Bose–Hubbard model on the breathing pyrochlore lattice at filling 1

Each site of the infinite breathing pyrochlore lattice (up and down tetrahedra share corners) holds any number of bosons, n = b†b. A site has 3 up bonds and 3 down bonds.
H = −Σ_up K_ij − ¼ Σ_down K_ij + Σ u_i, with K_ij = b_i†b_j + h.c. and u = 15n(n − 1).
Bound e, the lowest energy per site at mean density ⟨n⟩ = 1.

Bounds and percentage ranges are rounded outwards (lower ends down, upper ends up). Gaps and other percentages come from the printed numbers.

Anderson's bound writes H as a sum of overlapping cluster Hamiltonians h, each at least its lowest level. A chemical potential handles the density: replacing u by v = u − 2n shifts e by −2. Each h conserves N = Σ n, so small N can be diagonalized (levels at or near the minimum are rounded down, to certified floors). For the tail of large N, h is bounded by a sum of one-site floors, since ±K_ij ≤ n_i + n_j.
An up bond has h = −K₁₂ + (4/15)(v₁ + v₂). On |1, 1⟩, |2, 0⟩ (symmetrized) it is [−16/15, −2; −2, 104/15]. For N = 0…2 the lowest levels are 0, −1.533, −1.5389. For whole n the floor is 4n² − (83/15)n ≥ 5n − 98/15 on each end, so h ≥ 5N − 196/15, which is at least 1.9333 from N = 3 on.
A down bond has 1/4 times the h of an up bond.
So e ≥ 2 + 3/2 × (−1.5389) + 3/2 × (−0.3848) ≥ −0.886.

For the star of bonds around a site, let h be 0.81u − 11.39n at the centre, plus the mean of 0.17u − 1.98n − 1.5K over its 3 up neighbours, plus the mean of 0.02u − 0.02n − 0.375K over its 3 down neighbours. For N = 0…10 the lowest levels are 0, −11.464, −12.295, −13.022, −13.629, −13.655, −13.6691, −13.6697, −13.51, −13.327, −13.118, and none is below −12.777 from there to N = 17. For whole n the floor is 12.15n² − 25.415n ≥ 0.53n − 13.795 on the centre, 0.85n² − 2.01n ≥ 0.53n − 1.69 on each of 3 tips and 0.1n² − (139/600)n ≥ 0.53n − 217/150 on each of 3 tips, so h ≥ 0.53N − 23.205, which is at least −13.665 from N = 18 on. The stars add up to H with u replaced by u − 13.39n, so e ≥ 13.39 − 13.6697 ≥ −0.280.

Trial states bound e from above. The best Gutzwiller product of one-site states that was found has n = 1. On-site energy 0 and hopping 0 give e ≤ 0.000. Products of clusters of 2 sites, holding 1/3 of the up bonds, give −0.066. Those of 3 sites, holding 1/2 of the up bonds and 1/6 of the down bonds, give −0.111. Those of 4 sites, holding all the up bonds, give −0.244.

In the table, a cluster's bonds first have equal weights within a class, each with its share of its ends. Then each u, n and bond gets its own weight. The chemical potential is optimized for every entry. Sectors up to the listed N are certified one by one, on symmetric states, which hold the lowest level by Perron–Frobenius. A star's rim is the bonds among its tips. A 4-clique is four mutually bonded sites. An asterisk means that the tail's floor is reached, so a higher N could do better. Gaps from the reweighted bounds to −0.244 are relative to T = 0.535, the size of the hopping energy in the cluster product.
clusters | sites | N ≤ | states in the largest sector | e ≥ (equal) | e ≥ (reweighted) | gap | seconds
bonds | 2, 2 | 24 | 13 | −0.886 | −0.886 | 120% | 0.2
triangles | 3, 3 | 6 | 7 | −0.546 | −0.546 | 56% | 0.06
4-cliques | 4, 4 | 8 | 15 | −0.400 | −0.400 | 29% | 0.08
stars | 7 | 19 | 10023 | −0.355 | −0.280 | 6.7% | 10
stars with their rims | 7 | 19 | 10023 | −0.349 | −0.277* | 6.2% | 12

For the stars with their rims, leaving the weights of n, of u or of the bonds unoptimized gives −0.314, −0.335 or −0.347. With all weights free, also making equivalent sites agree on every P(n) up to n = 4 adds nothing visible. Thus −0.277 ≤ e ≤ −0.244, and the Gutzwiller bound is too high by 45% to 52% of T.

With the hopping scaled by s, using reweighted 4-cliques:
s | e ≥ | Gutzwiller e ≤ | its largest |⟨b⟩|
1/4 | −0.021 | 0.000 | 0
1/2 | −0.089 | 0.000 | 0
3/4 | −0.213 | 0.000 | 0
5/4 | −0.659 | 0.000 | 0
3/2 | −0.993 | −0.033 | 0.37
2 | −1.880 | −0.620 | 0.67
As e is concave in s, the true hopping energy at s = 1 is at least (−0.993 + 0.244)/0.5 = −1.498 and at most (−0.244 + 0.089)/0.5 = −0.31.